H in a harmonic well, m = 2: a two-sided bound from Temple's inequality, and the terms that raise the lower bound

An electron moves at distance r from a charge 1 fixed at the origin, and at distance ρ from the z axis. A harmonic trap centred on the origin has frequency 0.4 along z and 0 across. E is the lowest level with angular momentum 2 about the z axis. In atomic units
  H = −∇²/2 + V, with V = 2z²/25 − 1/r.
The task is to bound E from both sides, without a basis set. Proved bounds are rounded outwards at each step, starting from unrounded values. The window and the final percentages come from the printed energies, and a number after “at most” is rounded up.

The configurations are 0 ≤ ρ ≤ r, and V = −1/r + 2r²/25 − 2ρ²/25. The lowest state is unique and has no nodes beyond those that its symmetry forces, so it is χ times a function of r and ρ, where χ = (x + iy)². As ∇²χ = 0, ∇²(χf) = χΔf, where Δf = ∇²f + 2∇χ·∇f/χ. Then
  |∇r|² = 1, |∇ρ|² = 1, ∇r·∇ρ = ρ/r, Δr = 6/r, Δρ = 5/ρ.

Let E₁ be the next level among states of this form, or the start of their continuum if there is none. On these states (H − E)(H − E₁) ≥ 0, as no level lies between. For a trial state with mean ⟨H⟩ < E₁ and variance σ² = ⟨H²⟩ − ⟨H⟩², that gives
  ⟨H⟩ − σ²/(E₁ − ⟨H⟩) ≤ E ≤ ⟨H⟩ (Temple's inequality).
E₁ may be replaced by a proved lower bound that is still above ⟨H⟩, but not by a variational estimate, which is too high. So first bound E₁ from below.

Share the kinetic energy between K = −κ∇²/2 − 1/r and L = −η²∇²/2 + 2z²/25, with κ + η² = 1.
Take K first. This is hydrogen-like, with levels −1/(2κn²), and among all states with this symmetry there is one with n = 3 below those with n = 4. So its two lowest levels are at least K₀ = −1/(18κ) and K₁ = −1/(32κ).
Now take L. This is an oscillator with frequencies 0 across the axis and 0.4η along it. Motion across the axis is free, so the spectrum is continuous from its lowest point. So its two lowest levels are at least L₀ = 0.2η and L₁ = 0.2η.
By Weyl's inequality, E₁ is at least K₁ + L₀ and at least K₀ + L₁. Scan η from 0 to 0.95 in steps of 0.05. Some of the results, including the best, are:
  η | K₁ + L₀ | K₀ + L₁
  0 | −0.0313 | −0.0556
  0.3 | 0.0256 | −0.0011
  0.6 | 0.0711 | 0.0331
  0.9 | 0.0155 | −0.1124
  0.7 | 0.0787 | 0.0310
The best is η = 0.7, which proves E₁ ≥ 0.0787.

Another way is to use 1/r ≤ 1/ρ, where ρ is the distance from the axis. The motions along and across the axis then separate. Across it, there is a two-dimensional hydrogen-like atom, with levels −1/(2n²), and with this angular momentum the lowest two have n = 5/2 and 7/2, and are −2/25 and −2/49. Along it, there is an oscillator of frequency 0.4, whose two lowest levels of this symmetry are 0.2 and 1. Exciting one or the other gives at least 0.1591 or 0.9200, which proves E₁ ≥ 0.1591.

The better of these is E₁ ≥ 0.1591. Now take ψ = χP exp(−S). For any function g,
  H(χg exp(−S)) = χ(Wg + ∇S·∇g − Δg/2) exp(−S), with W = V + ΔS/2 − |∇S|²/2.
The variance is the mean square of Hψ/ψ − ⟨H⟩, the deviation of the local energy. Each round shows how much of it lies in a few regions, but chooses its term by scanning a fixed list of 20 terms for P and 3 for S, with S limited to three terms in all. A constant in a denominator is tried at two values, and the better is used. Terms are ranked by the lower bound that they give, or by ⟨H⟩ if they give none. The best term, one of the next four, the one with the lowest ⟨H⟩ and a few drawn at random are shortlisted and optimized more thoroughly, and the best of them is kept. A large variational calculation, which is no part of the proof, is done first to set the regions and the constants, to measure gains and to judge when to stop.
The tables below are only computed. Those of the shortlists use unrounded values, and leave out near-ties with the best. For each state that is kept, P is optimized again after S is rounded, and ⟨H⟩ and σ² are enclosed by quadrature with rigorous error bounds.

Start with S = 0.85r and P = 1. The local energy is
  W = 1.55/r − 0.36125 + 0.08r² − 0.08ρ²,
so its mean and variance follow from those of its terms, which are shown rounded:
  term | mean | covariances with the terms so far
  1/r | 0.28333 | 0.01606
  r² | 19.377 | −1.373, 228.0
  ρ² | 16.609 | −1.176, 195.4, 183.9
Then ⟨H⟩ ≈ 0.2994 and σ² ≤ 0.125. As ⟨H⟩ is above 0.1591, this gives no lower bound yet.

Round 1. Of four regions, which may overlap, those with the most variance are:
  region | probability | share of σ² | mean deviation there
  r < 4 | 52% | 17% | 0.01
  r > 12 | under 0.5% | 1% | 1.3
  ρ < 4 | 61% | 39% | 0.05
With S = αr, some shortlisted terms for P have these values of ∇S·∇g − Δg/2:
  g = ρ⁶/r⁵: −30ρ⁴/r⁵ + 30ρ⁶/r⁷ + αρ⁶/r⁶
  g = ρ²/r: −6/r + 4ρ²/r³ + αρ²/r²
  g = ρ⁴/r³: −16ρ²/r³ + 15ρ⁴/r⁵ + αρ⁴/r⁴
With all the parameters optimized again for each shortlisted term:
  term | its coefficient | ⟨H⟩ | σ² | lower bound
  ρ⁶/r⁵ in P | 3.7 | 0.181309 | 0.0545 | none
  ρ²/r in P | −2.3 | 0.215170 | 0.0668 | none
  ρ⁴/r³ in P | −40 | 0.193021 | 0.0578 | none
  r² − ρ² in S | 0.19 | 0.137385 | 3.52×10⁻⁴ | 0.12117
Keep r² − ρ² in S. Rounded, S = 0.22r + 0.192(r² − ρ²) and P = 1.
Then ⟨H⟩ ≈ 0.13721 and σ² ≤ 3.52×10⁻⁴. Temple's correction is at most 3.52×10⁻⁴/0.0218 ≤ 0.0162, which proves 0.1210 ≤ E ≤ 0.1373.

Round 2. Of four regions, which may overlap, those with the most variance are:
  region | probability | share of σ² | mean deviation there
  r > 12 | 58% | 28% | 0.011
  ρ < 4 | 1% | 23% | −0.090
  ρ > 12 | 57% | 28% | 0.011
With S = αr + β(r² − ρ²), some shortlisted terms for P have these values of ∇S·∇g − Δg/2:
  g = ρ⁴/r: −16ρ²/r + 6ρ⁴/r³ + 3αρ⁴/r² − 2βρ⁴/r + 2βρ⁶/r³
  g = ρ²: 2αρ²/r − 6
  g = ρ⁴/r³: −16ρ²/r³ + 15ρ⁴/r⁵ + αρ⁴/r⁴ − 6βρ⁴/r³ + 6βρ⁶/r⁵
With all the parameters optimized again for each shortlisted term:
  term | its coefficient | ⟨H⟩ | σ² | lower bound
  ρ⁴/r in P | −0.000012 | 0.138861 | 3.55×10⁻⁴ | 0.12130
  ρ² in P | −0.00054 | 0.139247 | 3.55×10⁻⁴ | 0.12138
  ρ⁴/r³ in P | −0.034 | 0.123974 | 7.32×10⁻⁵ | 0.12189
  r² in S | 0.0022 | 0.141703 | 3.50×10⁻⁴ | 0.12159
  ρ²/(r(5 + r)) in P | −0.73 | 0.127138 | 1.35×10⁻⁴ | 0.12290
Keep ρ²/(r(5 + r)) in P, although ρ⁴/r³ in P gives a lower ⟨H⟩. Rounded, S = 0.26r + 0.195(r² − ρ²) and P = 1 − 0.73ρ²/(r(5 + r)).
Then ⟨H⟩ ≈ 0.127561 and σ² ≤ 1.48×10⁻⁴. Temple's correction is at most 1.48×10⁻⁴/0.0315 ≤ 0.00470, which proves 0.12286 ≤ E ≤ 0.12757.

Round 3. Of four regions, which may overlap, those with the most variance are:
  region | probability | share of σ² | mean deviation there
  r > 12 | 32% | 40% | 0.013
  ρ < 4 | 4% | 19% | −0.024
  ρ > 12 | 31% | 40% | 0.013
With S = αr + β(r² − ρ²), some shortlisted terms for P have these values of ∇S·∇g − Δg/2:
  g = ρ⁴/(5 + r)²: −16ρ²/(5 + r)² + 4αρ⁴/(r(5 + r)²) + 14ρ⁴/(r(5 + r)³) − 2αρ⁴/(5 + r)³ − 4βrρ⁴/(5 + r)³ + 4βρ⁶/(r(5 + r)³) − 3ρ⁴/(5 + r)⁴
  g = r² − ρ²: −1 + 2αr − 2αρ²/r + 4βr² − 4βρ²
  g = 1/(5 + r): 3/(r(5 + r)²) − α/(5 + r)² − 2βr/(5 + r)² + 2βρ²/(r(5 + r)²) − 1/(5 + r)³
With all the parameters optimized again for each shortlisted term:
  term | its coefficient | ⟨H⟩ | σ² | lower bound
  ρ⁴/(5 + r)² in P | 0.00080 | 0.129269 | 1.87×10⁻⁴ | 0.12301
  r² − ρ² in P | −0.0093 | 0.125513 | 8.04×10⁻⁵ | 0.12312
  1/(5 + r) in P | −2.3 | 0.123970 | 3.67×10⁻⁵ | 0.12293
Keep r² − ρ² in P, although 1/(5 + r) in P gives a lower ⟨H⟩. Rounded, S = 0.29r + 0.176(r² − ρ²) and P = 1 − 0.6ρ²/(r(5 + r)) − 0.009(r² − ρ²).
Then ⟨H⟩ ≈ 0.125809 and σ² ≤ 8.99×10⁻⁵. Temple's correction is at most 8.99×10⁻⁵/0.0332 ≤ 0.00271, which proves 0.12309 ≤ E ≤ 0.12581.

Round 4. Of four regions, which may overlap, those with the most variance are:
  region | probability | share of σ² | mean deviation there
  r > 12 | 25% | 40% | 0.011
  ρ < 4 | 5% | 19% | −0.016
  ρ > 12 | 25% | 39% | 0.011
With S = αr + β(r² − ρ²), some shortlisted terms for P have these values of ∇S·∇g − Δg/2:
  g = ρ⁴: 4αρ⁴/r − 16ρ²
  g = ρ⁴/r²: −16ρ²/r² + 11ρ⁴/r⁴ + 2αρ⁴/r³ − 4βρ⁴/r² + 4βρ⁶/r⁴
With all the parameters optimized again for each shortlisted term:
  term | its coefficient | ⟨H⟩ | σ² | lower bound
  ρ²/(r(20 + r)) in P | −1.1 | 0.124159 | 3.09×10⁻⁵ | 0.12327
  ρ² in S | 0.0055 | 0.123865 | 1.91×10⁻⁵ | 0.12332
  ρ⁴/r³ in P | −0.0079 | 0.124643 | 5.16×10⁻⁵ | 0.12315
  ρ⁴ in P | 0.00000023 | 0.125906 | 9.20×10⁻⁵ | 0.12313
  ρ⁴/r² in P | no gain (meaning under about 1% of what is left to gain)
Keep ρ² in S. Rounded, S = 0.28r + 0.174(r² − ρ²) + 0.005ρ² and P = 1 − 0.55ρ²/(r(5 + r)) − 0.0103(r² − ρ²).
Then ⟨H⟩ ≈ 0.1237844 and σ² ≤ 1.65×10⁻⁵. Temple's correction is at most 1.65×10⁻⁵/0.0353 ≤ 4.68×10⁻⁴, which proves 0.123316 ≤ E ≤ 0.123785.

Round 5. Of four regions, which may overlap, those with the most variance are:
  region | probability | share of σ² | mean deviation there
  r > 12 | 8% | 36% | −0.0065
  ρ < 4 | 8% | 41% | −0.0021
  ρ > 12 | 8% | 36% | −0.0067
With S = αr + β(r² − ρ²) + γρ², some shortlisted terms for P have these values of ∇S·∇g − Δg/2:
  g = 1/(30 + r²): 7/(30 + r²)² − 2αr/(30 + r²)² − 4βr²/(30 + r²)² + 4βρ²/(30 + r²)² − 4γρ²/(30 + r²)² − 4r²/(30 + r²)³
  g = rρ⁴: −16rρ² − 7ρ⁴/r + 5αρ⁴ + 2βrρ⁴ − 2βρ⁶/r + 8γrρ⁴ + 2γρ⁶/r
  g = ρ²: −6 + 2αρ²/r + 4γρ²
  g = ρ⁶/r⁵: −30ρ⁴/r⁵ + 30ρ⁶/r⁷ + αρ⁶/r⁶ − 10βρ⁶/r⁵ + 10βρ⁸/r⁷ + 12γρ⁶/r⁵ − 10γρ⁸/r⁷
  g = 1/(20 + r): 3/(r(20 + r)²) − α/(20 + r)² − 2βr/(20 + r)² + 2βρ²/(r(20 + r)²) − 2γρ²/(r(20 + r)²) − 1/(20 + r)³
With all the parameters optimized again for each shortlisted term:
  term | its coefficient | ⟨H⟩ | σ² | lower bound
  1/(30 + r²) in P | 13 | 0.1237475 | 9.86×10⁻⁶ | 0.123468
  rρ⁴ in P | 0.000000039 | 0.1237985 | 1.66×10⁻⁵ | 0.123328
  ρ² in P | −0.00033 | 0.1238862 | 1.94×10⁻⁵ | 0.123335
  ρ²/(30 + r²) in P | −0.30 | 0.1237502 | 8.29×10⁻⁶ | 0.123516
  ρ⁶/r⁵ in P | 0.0022 | 0.1238819 | 1.95×10⁻⁵ | 0.123329
  1/(20 + r) in P | 39 | 0.1238442 | 1.55×10⁻⁵ | 0.123404
Keep ρ²/(30 + r²) in P, although 1/(30 + r²) in P gives a lower ⟨H⟩. Rounded, S = 0.254r + 0.178(r² − ρ²) + 0.0054ρ² and P = 1 − 0.36ρ²/(r(5 + r)) − 0.0086(r² − ρ²) − 0.3ρ²/(30 + r²).
Then ⟨H⟩ ≈ 0.1237577 and σ² ≤ 8.60×10⁻⁶. Temple's correction is at most 8.60×10⁻⁶/0.0353 ≤ 2.44×10⁻⁴, which proves 0.123513 ≤ E ≤ 0.123758.

Round 6. Of four regions, which may overlap, those with the most variance are:
  region | probability | share of σ² | mean deviation there
  r > 12 | 8% | 53% | −0.0056
  ρ < 4 | 9% | 28% | 0.0015
  ρ > 12 | 8% | 53% | −0.0057
With S = αr + β(r² − ρ²) + γρ², some shortlisted terms for P have these values of ∇S·∇g − Δg/2:
  g = ρ⁶/r⁴: −30ρ⁴/r⁴ + 26ρ⁶/r⁶ + 2αρ⁶/r⁵ − 8βρ⁶/r⁴ + 8βρ⁸/r⁶ + 12γρ⁶/r⁴ − 8γρ⁸/r⁶
  g = ρ⁴/r: −16ρ²/r + 6ρ⁴/r³ + 3αρ⁴/r² − 2βρ⁴/r + 2βρ⁶/r³ + 8γρ⁴/r − 2γρ⁶/r³
  g = r²ρ²: −6r² − 11ρ² + 4αrρ² + 4βr²ρ² − 4βρ⁴ + 4γr²ρ² + 4γρ⁴
With all the parameters optimized again for each shortlisted term:
  term | its coefficient | ⟨H⟩ | σ² | lower bound
  ρ⁶/r⁴ in P | 0.00070 | 0.1237389 | 6.41×10⁻⁶ | 0.123558
  rρ⁴ in P | 0.000000054 | 0.1236518 | 4.23×10⁻⁶ | 0.123532
  ρ⁴/r in P | 0.000027 | 0.1236781 | 4.98×10⁻⁶ | 0.123538
  r²ρ² in P | 0.0000011 | 0.1236576 | 4.36×10⁻⁶ | 0.123535
  ρ⁶/r⁵ in P | 0.0065 | 0.1237492 | 6.51×10⁻⁶ | 0.123565
Keep ρ⁶/r⁵ in P, although rρ⁴ in P gives a lower ⟨H⟩. Rounded, S = 0.244r + 0.178(r² − ρ²) + 0.006ρ² and P = 1 − 0.41ρ²/(r(5 + r)) − 0.008(r² − ρ²) − 0.35ρ²/(30 + r²) + 0.006ρ⁶/r⁵.
Then ⟨H⟩ ≈ 0.1237364 and σ² ≤ 6.13×10⁻⁶. Temple's correction is at most 6.13×10⁻⁶/0.0353 ≤ 1.74×10⁻⁴, which proves 0.123562 ≤ E ≤ 0.123737.

Round 7. Of four regions, which may overlap, those with the most variance are:
  region | probability | share of σ² | mean deviation there
  r > 12 | 9% | 64% | −0.0047
  ρ < 4 | 9% | 26% | 0.0017
  ρ > 12 | 8% | 63% | −0.0048
With S = αr + β(r² − ρ²) + γρ², some shortlisted terms for P have these values of ∇S·∇g − Δg/2:
  g = r³: −12r + 3αr² + 6βr³ − 6βrρ² + 6γrρ²
With all the parameters optimized again for each shortlisted term:
  term | its coefficient | ⟨H⟩ | σ² | lower bound
  ρ⁴/(20 + r)² in P | 0.0013 | 0.1237049 | 4.67×10⁻⁶ | 0.123573
  ρ⁶/r⁴ in P | 0.00029 | 0.1237404 | 6.06×10⁻⁶ | 0.123569
  rρ⁴ in P | 0.000000048 | 0.1236630 | 3.09×10⁻⁶ | 0.123576
  ρ² in P | no gain
  r³ in P | 0.000011 | 0.1237143 | 5.10×10⁻⁶ | 0.123570
  1/(30 + r²) in P | −14 | 0.1237442 | 5.10×10⁻⁶ | 0.123600
Keep 1/(30 + r²) in P, although rρ⁴ in P gives a lower ⟨H⟩. Rounded, S = 0.31r + 0.18(r² − ρ²) + 0.0042ρ² and P = 1 − 0.105ρ²/(r(5 + r)) − 0.0059(r² − ρ²) − 0.57ρ²/(30 + r²) + 0.0043ρ⁶/r⁵ − 14/(30 + r²).
Then ⟨H⟩ ≈ 0.1237502 and σ² ≤ 5.34×10⁻⁶. Temple's correction is at most 5.34×10⁻⁶/0.0353 ≤ 1.52×10⁻⁴, which proves 0.123598 ≤ E ≤ 0.123751.
Only seven rounds were planned, so stop here.

The best of these bounds are 0.123598 ≤ E ≤ 0.123737. The window is 1.4×10⁻⁴ wide, at most 0.19% of the binding energy below the continuum for this symmetry at 0.2. The large variational calculation gives E ≈ 0.123639 and E₁ ≤ 0.1609 (computed). So 29% of the window lies below E, and a better bound on E₁ could cut Temple's correction by at most 5%.